Proving the ground-state spin of an eight-site piece of the triangular lattice as a site energy varies

The sites, with one orbital each, lie on a triangular grid:

   1   2
 3   4   5   6
   7       8

The 12 nearest-neighbour bonds are 1–2, 3–4–5–6, 1–3, 1–4, 2–4, 2–5, 3–7, 4–7, 5–8 and 6–8. The Hamiltonian is H = −t Σ hᵢⱼ + U Σ nᵢ↑nᵢ↓, where hᵢⱼ = Σσ (c†ᵢσ cⱼσ + h.c.) hops along a bond. Here t = 1 and U = 6, so energies are in units of t.

Let H(λ) be this Hamiltonian with the energy of sites 6 and 8 raised by λ. E(S) is the finite model's lowest energy with 10 electrons and total spin S. Which spin is lowest at each point of 1 ≤ λ ≤ 3?

Lower bounds are rounded down, intervals where the spin is proved are rounded inwards, and those that contain a crossing outwards. Percentages come from the printed intervals.

Values on a grid prove nothing in between, but each E is a minimum of functions linear in λ, and so is concave. It therefore lies above the chord through any two lower bounds, between their points, and below the straight line ⟨H(λ)⟩ of any one trial state, whose slope is that state's occupation of the shifted sites. The lower bounds below come from verified Cholesky factorizations (the numbers of multiplets are 1176 for S = 0 and 1512 for S = 1; 5.6 s in all), and the lines from the lowest state at each point, rounded upwards.

λ | E(0) ≥ | line above E(0) | E(1) ≥ | line above E(1) | other spins ≥
1 | 8.1422 | 5.8561 + 2.2862λ | 8.2214 | 5.94 + 2.2815λ | 8.5066
1.5 | 9.2611 | 5.9702 + 2.194λ | 9.2750 | 6.2884 + 1.9911λ | 9.6032
1.6 | 9.4797 | 5.9941 + 2.1787λ | 9.4739 | 6.2935 + 1.9879λ | 9.8179
3 | 12.4170 | 6.3123 + 2.035λ | 12.2234 | 6.4151 + 1.9362λ | 12.7188

The lines above E(1) from λ = 1.6 and 3 meet at λ ≈ 2.35203, at a height of 10.9691. The nearest rival chord, under E(0), is at 11.0575 there and clears both ends too, so S = 1 on that whole interval. Between λ = 1.5 and 1.6, the chord under E(1) minus the line 5.9702 + 2.194λ above E(0) goes from 0.0138 to −0.0067, which gives S = 0 from 1.5 up to 1.567. Between λ = 1.6 and 1.5, the chord under E(0) minus the line 6.2935 + 1.9879λ above E(1) goes from 0.00556 to −0.01425, which gives S = 1 from 1.6 down to 1.572. The points were chosen one at a time, each near the middle of a long stretch that was still open. Using every interval's chords and the lines from its two ends, they decide this much:

point added | proved | share of the range left open
1 and 3 | S = 0 on (1, 1.27); S = 1 on (2.04, 3) | 39%
1.5 | S = 0 on (1, 1.56); S = 1 on (1.63, 3) | 3.5%
1.6 | S = 0 on (1, 1.5677); S = 1 on (1.5716, 3) | 0.20%

The singlet and the triplet cross somewhere in 1.5677 ≤ λ ≤ 1.5716. At λ = 1.6 their lines' slopes are 2.1787 and 1.9879, so raising λ favours the triplet.